Is there a bond in the 3dσg state of an electron and the charges 1.5 and 1.5?

An electron in ℝ³ has H = −½Δ − 1.5/r_A − 1.5/r_B in atomic units, with A and B fixed R apart. In ξ = (r_A+r_B)/R and η = (r_B−r_A)/R, the level that becomes 3d in the united atom, 3dσg, has axial angular momentum m = 0, no node in ξ and 2 nodes in η. With its energy E(R), does W = E + 2.25/R have a well, or dip under its limit at infinite R?

Bounds are rounded outwards (lower ones down, upper ones up), with the well's depth rounded down and distances after "good to" up. The percentage comes from the printed numbers.

At large R, 3dσg becomes the symmetric pair of n = 2 parabolic states with n₁ = 0, n₂ = 1, at −9/32. There W ≈ −9/32 + 3/(4R) − 3/R² − 4/R³ (uncertified), which repels at long range through the charges 1.5 and 0.5 of the fragments.

With E = −2p²/R², 2r_Ar_B(H−E) is the sum of X = −∂(ξ²−1)∂ + p²(ξ²−1) − 3Rξ on ξ > 1 and Y = −∂(1−η²)∂ + p²(1−η²) on |η| < 1. X's lowest eigenvalue α and Y's third β grow with p and cancel at the level, so 3dσg lies above a trial energy exactly when α + β > 0 there. On Laguerre and Legendre series, X and Y are diagonal plus a sum of squares. Dropping the squares beyond a cut gives exact floors under α and β, and zeroing the coefficients beyond it gives ceilings.
An uncertified scan of the curve suggests three distances, and their energies the trial value W = −0.275, where p² = 1.125R + 0.1375R²:
R = 6, p² ≈ 11.700: α ≥ −13.01 and β ≥ 13.13, so α + β ≥ 0.12.
R = 8, p² ≈ 17.800: α ≤ −17.62 and β ≤ 17.52, so α + β ≤ −0.1.
R = 10, p² ≈ 25.000: α ≥ −22.3 and β ≥ 22.5, so α + β ≥ 0.2.
So W is under −0.275 at 8 but above it at 6 and 10, and has a minimum between. Shorter cuts at N Laguerre and L Legendre terms of the right parity show how many that takes:
N | L | W(6) ≥ | W(8) ≤ | W(10) ≥ | well? | time
2 | 3 | −0.2773 | −0.2766 | −0.3123 | undecided | 7 ms
2 | 4 | −0.2691 | −0.2781 | −0.2696 | yes | 9 ms
3 | 5 | −0.2688 | −0.2782 | −0.2681 | yes | 7 ms

Closer triples narrow it. W(7.4) is at least 0.00013 under W(7.2) and 0.00013 under W(7.6). W(7.4) is at least 4.1×10⁻⁷ under W(7.38) and 2.3×10⁻⁶ under W(7.42). W(7.393) is at least 3.5×10⁻⁹ under W(7.392) and 3.2×10⁻⁹ under W(7.394). So a minimum lies within 0.001 of 7.393, where W ≤ −0.2792.

Here are more enclosures along 3dσg. The kinetic energy T, and W's slope, which the virial theorem gives as −(W+T)/R from unrounded values, are uncertified.
R | E | W + 9/32 | T | slope
4.4 | [−0.700, −0.699] | [0.092, 0.094] | 0.625 | −0.099
5.9 | [−0.649, −0.648] | [0.013, 0.015] | 0.393 | −0.021
7.4 | [−0.584, −0.583] | [0.001, 0.003] | 0.279 | 5×10⁻⁵
9.2 | [−0.518, −0.517] | [0.007, 0.009] | 0.221 | 0.0056
12 | [−0.446, −0.445] | [0.022, 0.024] | 0.210 | 0.0040
16.3 | [−0.389, −0.388] | [0.030, 0.032] | 0.250 | 2×10⁻⁵
18 | [−0.377, −0.376] | [0.029, 0.031] | 0.261 | −0.00056

To cover the gaps between these points, note that the product RE falls as R grows, with slope −T. So a floor under E at R keeps W ≥ −0.3 inwards as far as (RE + 2.25)/(−0.3):
E(16.3) ≥ −0.389 gives RW ≥ −4.0907, good to 13.7.
E(13.7) ≥ −0.418 gives RW ≥ −3.4766, good to 11.6.
E(11.6) ≥ −0.454 gives RW ≥ −3.0164, good to 10.1.
E(10.1) ≥ −0.491 gives RW ≥ −2.7091, good to 9.1.
E(9.1) ≥ −0.521 gives RW ≥ −2.4911, good to 8.31.
E(8.31) ≥ −0.548 gives RW ≥ −2.30388, good to 7.68.
E(7.68) ≥ −0.573 gives RW ≥ −2.15064, good to 7.17.
E(7.17) ≥ −0.593 gives RW ≥ −2.00181, good to 6.68.
E(6.68) ≥ −0.614 gives RW ≥ −1.85152, good to 6.18.
E(6.18) ≥ −0.636 gives RW ≥ −1.68048, good to 5.61.
E(5.61) ≥ −0.661 gives RW ≥ −1.45821, good to 4.87.
E(4.87) ≥ −0.689 gives RW ≥ −1.10543, good to 3.7.
E(3.7) ≥ −0.701 gives RW ≥ −0.3437, good to 1.2.
E(1.2) ≥ −0.524 gives RW ≥ 1.6212, good to 0.
That is 14 steps. W ≥ −0.285 takes 28 steps (0.1 s). W ≥ −0.28 takes 80 steps (0.3 s).

So the least W for R ≤ 16.3 is in [−0.28, −0.2792], a gap of 2.8% of the depth 0.0287 that comes next. Leaving the well outwards costs at least 0.0287 hartree, as W(16.3) ≥ −0.2505. Its bottom is at least 0.0012 above −9/32, so this well is only metastable.